Closed-form bounds for a C₁₄H₁₄ hydrocarbon with one hexagon in the Hubbard model

The molecule is C₁₄H₁₄, with the SMILES C=CC=C1C(=C)C(=C)C(=C)C(=C)C1=C. Its 14 carbons, numbered in that order, have one π orbital each, and the 14 bonds are 1–2–3–4–5–6, 7–8, 9–10, 11–12, 13–14, 4–13, 5–7, 7–9, 9–11 and 11–13. The Hamiltonian is H = −t Σ hᵢⱼ + U Σ nᵢ↑nᵢ↓, where hᵢⱼ = Σσ (c†ᵢσ cⱼσ + h.c.) hops along a bond. Here t = 1 and U = 2.4, so energies are in units of t.

We bracket E₀, the lowest energy of this finite lattice model with 14 π electrons, from the bond graph and its spectrum. Working figures are rounded, while bounds come from interval arithmetic.

Bounds are rounded outwards (lower ones down, upper ones up), and working figures to the nearest. Gaps and percentages come from the printed bounds, and a percentage after “at least” is rounded down.

The graph is bipartite, with the seven atoms 1, 3, 5, 8, 9, 12 and 13 on one sublattice and seven on the other, so by Lieb's theorem the ground state has spin 0. Its adjacency matrix A has no zero eigenvalues, and the eigenvalues are ±x, where y = x² solves y⁷ − 14y⁶ + 71y⁵ − 165y⁴ + 179y³ − 83y² + 16y − 1 = 0. So x = 2.4300, 1.7505, 1.6180, 1.2756, 0.6180, 0.5334 and 0.3456. Dropping the repulsion gives E₀ ≥ −2Σx ≥ −17.143.

At half filling the repulsion equals 1.2Σ(nᵢ − 1)². Shared equally among each atom's bonds, it leaves 14 dimers, whose lowest states are singlets at w/2 − √(w²/4 + 4), with w the mean of 2.4/degree over the two ends.

degrees | bonds | w | energy ≥
1 and 2 | 1 | 9/5 | −1.2932
1 and 3 | 5 | 8/5 | −1.3541
2 and 2 | 1 | 6/5 | −1.4881
2 and 3 | 1 | 1 | −1.5616
3 and 3 | 6 | 4/5 | −1.6397

These add up to −20.9516, worse than dropping the repulsion. Give each atom all of its repulsion and half of each hop. Its d neighbours act as one orbital with hopping √d/2, so that star's lowest energy is 0.6 − √(0.36 + d). With six of degree 1, two of degree 2 and six of degree 3, E₀ ≥ −6×0.5662 − 2×0.9363 − 6×1.2331 = −12.6684.

Langer and Mattis's bound splits H − 8.4 by spin, into two copies of Tσ + 0.6Σsᵢ(nᵢσ − ½), where Tσ is one spin's hopping and sᵢ = 2nᵢ,−σ − 1 = ±1 is conserved. With s the diagonal matrix of those signs, each is at least −½tr√(A² + 0.36 − 0.6(As + sA)). Changing sign on one sublattice reverses only the last term, so by concavity it can be dropped:
E₀ ≥ 8.4 − tr√(A² + 0.36) ≈ 8.4 − 2(2.5030 + 1.8505 + 1.7257 + 1.4097 + 0.8614 + 0.8028 + 0.6924) = −11.2910, and the certified bound is E₀ ≥ −11.291.

For upper bounds, let the two spins fill the negative levels of −A with opposite staggered potentials ±Δ. At Δ = 0.7, with ω = √(x² + Δ²), each eigenvalue ±x contributes −x²/ω to the hopping energy and Δ/ω to the total staggered moment.

x | eigenvalues | ω | x²/ω | Δ/ω
2.4300 | 2 | 2.5288 | 2.3351 | 0.2768
1.7505 | 2 | 1.8853 | 1.6253 | 0.3713
1.6180 | 2 | 1.7629 | 1.4850 | 0.3971
1.2756 | 2 | 1.4550 | 1.1183 | 0.4811
0.6180 | 2 | 0.9338 | 0.4090 | 0.7496
0.5334 | 2 | 0.8801 | 0.3233 | 0.7954
0.3456 | 2 | 0.7807 | 0.1530 | 0.8966

The hopping energy is −14.8980, and the moment per atom is m = 0.56684. Each atom's double occupancy is (1 − mᵢ²)/4, and uneven moments only lower the total, so this spin-density wave's repulsion is at most 8.4(1 − m²) ≈ 5.7010, and E₀ ≤ −9.196. A self-consistent unrestricted determinant reaches −9.335, with |n↑ − n↓| = 0.71 (6, 8, 10, 12, 14), 0.67 (1), 0.52 (3), 0.44 (2), 0.41 (4), 0.40 (7, 9, 11) and 0.39 (5, 13) on the atoms in brackets.

The free determinant Φ can also be mixed with Σ(nᵢ↑ − ½)(nᵢ↓ − ½)Φ. Φ's bond orders pᵢⱼ = (sign A)ᵢⱼ are 0.858 (1–2), 0.504 (2–3), 0.722 (3–4), 0.410 (4–5), 0.817 (5–6), 0.382 (5–7), 0.833 (7–8), 0.386 (7–9) and 0.831 (9–10) up to symmetry. Before rounding, they have Σp⁴ = 3.487 over all pairs and Σp³ = 4.322 over bonds. By Wick's theorem the new state has norm² v = (14 + 2×3.487)/16 = 1.311, and lies (17.142 + 2×4.322)/(4v) = 4.917 above Φ. This two-state mixture has about −8.742 + 2.4585 − √(2.4585² + 5.76v), and gives E₀ ≤ −9.970.

With the two-state mixture, −11.291 ≤ E₀ ≤ −9.970, a gap of 13% of that state's binding energy from separate atoms. A matrix-product state of bond dimension 200 reaches −10.538, so at least 42% of that gap is on the upper side. Redoing the closed-form constructions at other U, with Δ retuned (to 0, the free determinant, for U ≤ 1), gives:

U | E₀ ≥ | ≤ spin-density wave | ≤ two-state mixture | gap to the best of these
0.5 | −15.527 | −15.392 | −15.457 | 0.45%
1 | −14.161 | −13.642 | −13.895 | 1.9%
2 | −11.998 | −10.266 | −11.043 | 8.6%
4 | −9.068 | −6.323 | −5.881 | 43%
8 | −5.886 | −3.403 | 3.834 | 73%
16 | −3.316 | −1.737 | 22.834 | 91%